From DQ towards DQG, one inequality at a time: cyanogen chloride (ClCN), (8e, 6o)

The model geometry is linear, with these bond lengths in Å: C–Cl 1.63; C–N 1.16. H is the Coulomb Hamiltonian of 8 electrons in the 6 natural orbitals of a ¹A₁ CASSCF/cc-pVDZ solution, with 11 inner orbitals (9 a₁, 1 b₁, 1 b₂) kept full. This finite model is defined by its integrals in double precision, and its lower bounds say nothing about the continuum.

Orbitals (C2v labels; main atomic weights):
1 (b₁), 2 (b₂): Cl 3pπ
3 (b₁), 4 (b₂): π(C–N); N 2p 54%, C 2p 45%
5 (b₁), 6 (b₂): π*(C–N); C 2p 50%, N 2p 46%

The determinant Φ with occupations |222200⟩ lies at −551.7869 hartree. E is H's lowest singlet eigenvalue, in millihartree (mEh) from there, and −E will be called the correlation energy. Starting from the DQ lower bound, how much does each short violated inequality of type G buy?

Energy bounds are rounded outwards (lower ones down, upper ones up). The gaps and percentages that follow come from the printed numbers.

⟨H⟩ is linear in the one- and two-electron density matrices (the moments), so its minimum under conditions that every state obeys is a lower bound, here certified in interval arithmetic. The minimizing moments are called the optimum. With annihilators a, occupations n = a†a and their total N, ⟨B†B⟩ ≥ 0 for any linear combination B of monomials aa (D), a†a† (Q) or a†a (G). The moments are spin-invariant, and obey the sum rules ⟨X(N − 8)⟩ = ⟨XS_z⟩ = 0 for X = 1 or a†a.

Full CI (57 ¹A₁ functions) gives a state Ψ with the leading weights |222200⟩ 0.938, |221111⟩ 0.023, |220220⟩ 0.018, |222002⟩ 0.018, |220022⟩ 0.0018, |222020⟩ 0.00033 and occupations 2.000, 2.000, 1.937, 1.937, 0.063, 0.063. Ψ proves E ≤ −83.56 and is numerically exact, so a lower bound's gap to that is its own slack. DQ gives E ≥ −310.0, a gap of 271% of the correlation energy, and DQG gives E ≥ −86.28 (3.3%, in 0.1 s). Each step below finds a few monomials that expose a violation in the last optimum, imposes the condition on all their combinations (a small block of its matrix), and minimizes again. Progress is given as a share of the way from DQ to DQG. Moments are uncertified, and those of the DQ optimum include the occupations 1.999, 1.999, 1.747, 1.747, 0.253, 0.253.

Step 1. The optimum violates G on orbitals 3, 4 [π(C–N)] and 5, 6 [π*(C–N)]. Take B₁ = a†₆↑a₄↑, B₂ = a†₅↓a₃↓ and B₃ = a†₃↑a₅↑.
rounded mean of | Ψ | DQ
B₁†B₁ = n₄↑(1−n₆↑) = n₄↑ − n₄↑n₆↑ | 0.967 | 0.873
B₂†B₂ = n₃↓(1−n₅↓) = n₃↓ − n₃↓n₅↓ | 0.967 | 0.873
B₃†B₃ = (1−n₃↑)n₅↑ = n₅↑ − n₃↑n₅↑ | 0.030 | 0.126
B₁†B₂ = a†₄↑a₆↑a†₅↓a₃↓ = −a†₄↑a†₅↓a₆↑a₃↓ | 0.015 | 0.000
B₁†B₃ = a†₄↑a₆↑a†₃↑a₅↑ = a†₃↑a†₄↑a₆↑a₅↑ | −0.059 | −0.332
B₂†B₃ = a†₃↓a₅↓a†₃↑a₅↑ = a†₃↑a†₃↓a₅↓a₅↑ | −0.135 | −0.333
For B = B₁ + B₂ + 2B₃, the last column gives ⟨B†B⟩ = 0.873 + 0.873 + 4×0.126 + 2×0.000 − 4×0.332 − 4×0.333 = −0.410, against 1.308 in Ψ. Then E ≥ −272.2, up by 37.8, and 17% of the way.

Step 2. The optimum violates G on orbitals 3, 4 [π(C–N)] and 5, 6 [π*(C–N)]. Take B₁ = a†₆↑a₃↓ and B₂ = a†₄↑a₅↓.
rounded mean of | Ψ | after step 1
B₁†B₁ = n₃↓(1−n₆↑) = n₃↓ − n₃↓n₆↑ | 0.946 | 0.841
B₂†B₂ = (1−n₄↑)n₅↓ = n₅↓ − n₄↑n₅↓ | 0.010 | 0.109
B₁†B₂ = a†₃↓a₆↑a†₄↑a₅↓ = −a†₃↓a†₄↑a₆↑a₅↓ | 0.087 | 0.404
In the last column the cross term's size exceeds the Cauchy–Schwarz limit √(0.841×0.109) = 0.303. For B = B₁ − 2B₂, ⟨B†B⟩ = 0.841 + 4×0.109 − 4×0.404 = −0.339, against 0.638 in Ψ. Then E ≥ −251.3, up by 20.9, and 26% of the way.

Step 3. The optimum violates G on orbitals 3, 4 [π(C–N)] and 5, 6 [π*(C–N)]. Take B₁ = a†₆↓a₄↓, B₂ = a†₃↑a₅↑ and B₃ = a†₄↑a₆↑.
rounded mean of | Ψ | after step 2
B₁†B₁ = n₄↓(1−n₆↓) = n₄↓ − n₄↓n₆↓ | 0.967 | 0.881
B₂†B₂ = (1−n₃↑)n₅↑ = n₅↑ − n₃↑n₅↑ | 0.030 | 0.119
B₃†B₃ = (1−n₄↑)n₆↑ = n₆↑ − n₄↑n₆↑ | 0.030 | 0.119
B₁†B₂ = a†₄↓a₆↓a†₃↑a₅↑ = a†₃↑a†₄↓a₆↓a₅↑ | −0.087 | −0.280
B₁†B₃ = a†₄↓a₆↓a†₄↑a₆↑ = a†₄↑a†₄↓a₆↓a₆↑ | −0.135 | −0.320
B₂†B₃ = a†₅↑a₃↑a†₄↑a₆↑ = −a†₄↑a†₅↑a₆↑a₃↑ | 0.023 | −0.054
For B = B₁ + 2B₂ + 2B₃, the last column gives ⟨B†B⟩ = 0.881 + 4×0.119 + 4×0.119 − 4×0.280 − 4×0.320 − 8×0.054 = −0.999, against 0.503 in Ψ. Then E ≥ −211.5, up by 39.8, and 44% of the way.

Step 4. The optimum violates G on orbitals 3, 4 [π(C–N)] and 5, 6 [π*(C–N)]. Take B₁ = a†₅↑a₄↓ and B₂ = a†₃↑a₆↓.
rounded mean of | Ψ | after step 3
B₁†B₁ = n₄↓(1−n₅↑) = n₄↓ − n₄↓n₅↑ | 0.946 | 0.861
B₂†B₂ = (1−n₃↑)n₆↓ = n₆↓ − n₃↑n₆↓ | 0.010 | 0.022
B₁†B₂ = a†₄↓a₅↑a†₃↑a₆↓ = −a†₃↑a†₄↓a₆↓a₅↑ | 0.087 | 0.231
In the last column the cross term's size exceeds the Cauchy–Schwarz limit √(0.861×0.022) = 0.138. For B = B₁ − 3B₂, ⟨B†B⟩ = 0.861 + 9×0.022 − 6×0.231 = −0.327, against 0.514 in Ψ. Then E ≥ −208.0, up by 3.5, and 46% of the way.

Step 5. The optimum violates G on orbitals 3, 4 [π(C–N)] and 5, 6 [π*(C–N)]. Take B₁ = a†₅↑a₃↑, B₂ = a†₄↑a₆↑ and B₃ = a†₄↓a₆↓.
rounded mean of | Ψ | after step 4
B₁†B₁ = n₃↑(1−n₅↑) = n₃↑ − n₃↑n₅↑ | 0.967 | 0.882
B₂†B₂ = (1−n₄↑)n₆↑ = n₆↑ − n₄↑n₆↑ | 0.030 | 0.074
B₃†B₃ = (1−n₄↓)n₆↓ = n₆↓ − n₄↓n₆↓ | 0.030 | 0.074
B₁†B₂ = a†₃↑a₅↑a†₄↑a₆↑ = a†₃↑a†₄↑a₆↑a₅↑ | −0.059 | −0.253
B₁†B₃ = a†₃↑a₅↑a†₄↓a₆↓ = a†₃↑a†₄↓a₆↓a₅↑ | −0.087 | −0.238
B₂†B₃ = a†₆↑a₄↑a†₄↓a₆↓ = −a†₄↓a†₆↑a₆↓a₄↑ | 0.010 | 0.000
For B = B₁ + 2B₂ + 2B₃, the last column gives ⟨B†B⟩ = 0.882 + 4×0.074 + 4×0.074 − 4×0.253 − 4×0.238 + 8×0.000 = −0.490, against 0.703 in Ψ. Then E ≥ −199.0, up by 9.0, and 50% of the way.

Step 6. The optimum violates G on orbitals 3, 4 [π(C–N)] and 5, 6 [π*(C–N)]. Take B₁ = a†₃↑a₄↑ and B₂ = a†₅↓a₆↓.
rounded mean of | Ψ | after step 5
B₁†B₁ = (1−n₃↑)n₄↑ = n₄↑ − n₃↑n₄↑ | 0.026 | 0.013
B₂†B₂ = (1−n₅↓)n₆↓ = n₆↓ − n₅↓n₆↓ | 0.027 | 0.001
B₁†B₂ = a†₄↑a₃↑a†₅↓a₆↓ = a†₄↑a†₅↓a₆↓a₃↑ | −0.008 | −0.049
In the last column the cross term's size exceeds the Cauchy–Schwarz limit √(0.013×0.001) = 0.004. For B = B₁ + B₂, ⟨B†B⟩ = 0.013 + 0.001 − 2×0.049 = −0.084, against 0.037 in Ψ. Then E ≥ −194.5, up by 4.5, and 52% of the way.

Step 7. The optimum violates G on orbitals 3, 4 [π(C–N)] and 5, 6 [π*(C–N)]. Take B₁ = a†₅↓a₃↓, B₂ = a†₃↑a₅↑ and B₃ = a†₄↓a₆↓.
rounded mean of | Ψ | after step 6
B₁†B₁ = n₃↓(1−n₅↓) = n₃↓ − n₃↓n₅↓ | 0.967 | 0.885
B₂†B₂ = (1−n₃↑)n₅↑ = n₅↑ − n₃↑n₅↑ | 0.030 | 0.114
B₃†B₃ = (1−n₄↓)n₆↓ = n₆↓ − n₄↓n₆↓ | 0.030 | 0.087
B₁†B₂ = a†₃↓a₅↓a†₃↑a₅↑ = a†₃↑a†₃↓a₅↓a₅↑ | −0.135 | −0.234
B₁†B₃ = a†₃↓a₅↓a†₄↓a₆↓ = a†₃↓a†₄↓a₆↓a₅↓ | −0.059 | −0.205
B₂†B₃ = a†₅↑a₃↑a†₄↓a₆↓ = −a†₄↓a†₅↑a₆↓a₃↑ | 0.015 | −0.051
For B = B₁ + 2B₂ + 2B₃, the last column gives ⟨B†B⟩ = 0.885 + 4×0.114 + 4×0.087 − 4×0.234 − 4×0.205 − 8×0.051 = −0.475, against 0.551 in Ψ. Then E ≥ −186.9, up by 7.6, and 55% of the way.

Step 8. The optimum violates G on orbitals 5, 6 [π*(C–N)]. Take B₁ = a†₅↑a₆↓ and B₂ = a†₆↑a₅↓.
rounded mean of | Ψ | after step 7
B₁†B₁ = (1−n₅↑)n₆↓ = n₆↓ − n₅↑n₆↓ | 0.022 | 0.016
B₂†B₂ = n₅↓(1−n₆↑) = n₅↓ − n₅↓n₆↑ | 0.022 | 0.014
B₁†B₂ = a†₆↓a₅↑a†₆↑a₅↓ = −a†₆↑a†₆↓a₅↓a₅↑ | −0.005 | −0.041
In the last column the cross term's size exceeds the Cauchy–Schwarz limit √(0.016×0.014) = 0.015. For B = B₁ + B₂, ⟨B†B⟩ = 0.016 + 0.014 − 2×0.041 = −0.052, against 0.034 in Ψ. Then E ≥ −186.7, up by 0.2, and 55% of the way.

Step 9. The optimum violates G on orbitals 3, 4 [π(C–N)] and 5, 6 [π*(C–N)]. Take B₁ = a†₅↓a₃↓, B₂ = a†₆↓a₄↓ and B₃ = a†₄↑a₆↑.
rounded mean of | Ψ | after step 8
B₁†B₁ = n₃↓(1−n₅↓) = n₃↓ − n₃↓n₅↓ | 0.967 | 0.919
B₂†B₂ = n₄↓(1−n₆↓) = n₄↓ − n₄↓n₆↓ | 0.967 | 0.918
B₃†B₃ = (1−n₄↑)n₆↑ = n₆↑ − n₄↑n₆↑ | 0.030 | 0.081
B₁†B₂ = a†₃↓a₅↓a†₆↓a₄↓ = −a†₃↓a†₆↓a₅↓a₄↓ | 0.023 | 0.025
B₁†B₃ = a†₃↓a₅↓a†₄↑a₆↑ = a†₃↓a†₄↑a₆↑a₅↓ | −0.087 | −0.219
B₂†B₃ = a†₄↓a₆↓a†₄↑a₆↑ = a†₄↑a†₄↓a₆↓a₆↑ | −0.135 | −0.222
For B = B₁ + B₂ + 4B₃, the last column gives ⟨B†B⟩ = 0.919 + 0.918 + 16×0.081 + 2×0.025 − 8×0.219 − 8×0.222 = −0.345, against 0.684 in Ψ. Then E ≥ −182.6, up by 4.1, and 57% of the way.

Step 10. The optimum violates G on orbitals 3, 4 [π(C–N)]. Take B₁ = a†₄↑a₃↓ and B₂ = a†₃↑a₄↓.
rounded mean of | Ψ | after step 9
B₁†B₁ = n₃↓(1−n₄↑) = n₃↓ − n₃↓n₄↑ | 0.021 | 0.016
B₂†B₂ = (1−n₃↑)n₄↓ = n₄↓ − n₃↑n₄↓ | 0.021 | −0.001
B₁†B₂ = a†₃↓a₄↑a†₃↑a₄↓ = −a†₃↑a†₃↓a₄↓a₄↑ | −0.005 | −0.038
The last column's −0.001 for B₂ is already impossible, and the cross term makes it worse. For B = B₁ + B₂, ⟨B†B⟩ = 0.016 − 0.001 − 2×0.038 = −0.061, against 0.032 in Ψ. Then E ≥ −182.6, with no visible gain.

Some later steps, taken in the same way:
step | type | the block's lowest eigenvalue | E ≥ | of the way | gap over −E
15 | G | −0.012 | −176.3 | 60% | 111%
20 | G | −0.0015 | −175.9 | 60% | 111%
30 | G | −0.00016 | −175.9 | 60% | 111%
37 | G | −0.000003 | −175.9 | 60% | 111%

At step 10, withdrawing the block of step 1, 2, 3, 4, 5, 6, 7, 8, 9 or 10 would cost 4.1, 0.8, 19.7, 0.8, 3.6, 0.5, 11.9, under 0.1, 4.1 or under 0.1 mEh. After step 37 the search finds nothing more to add. After step 37, the whole matrix still has an eigenvalue of −0.23 in G.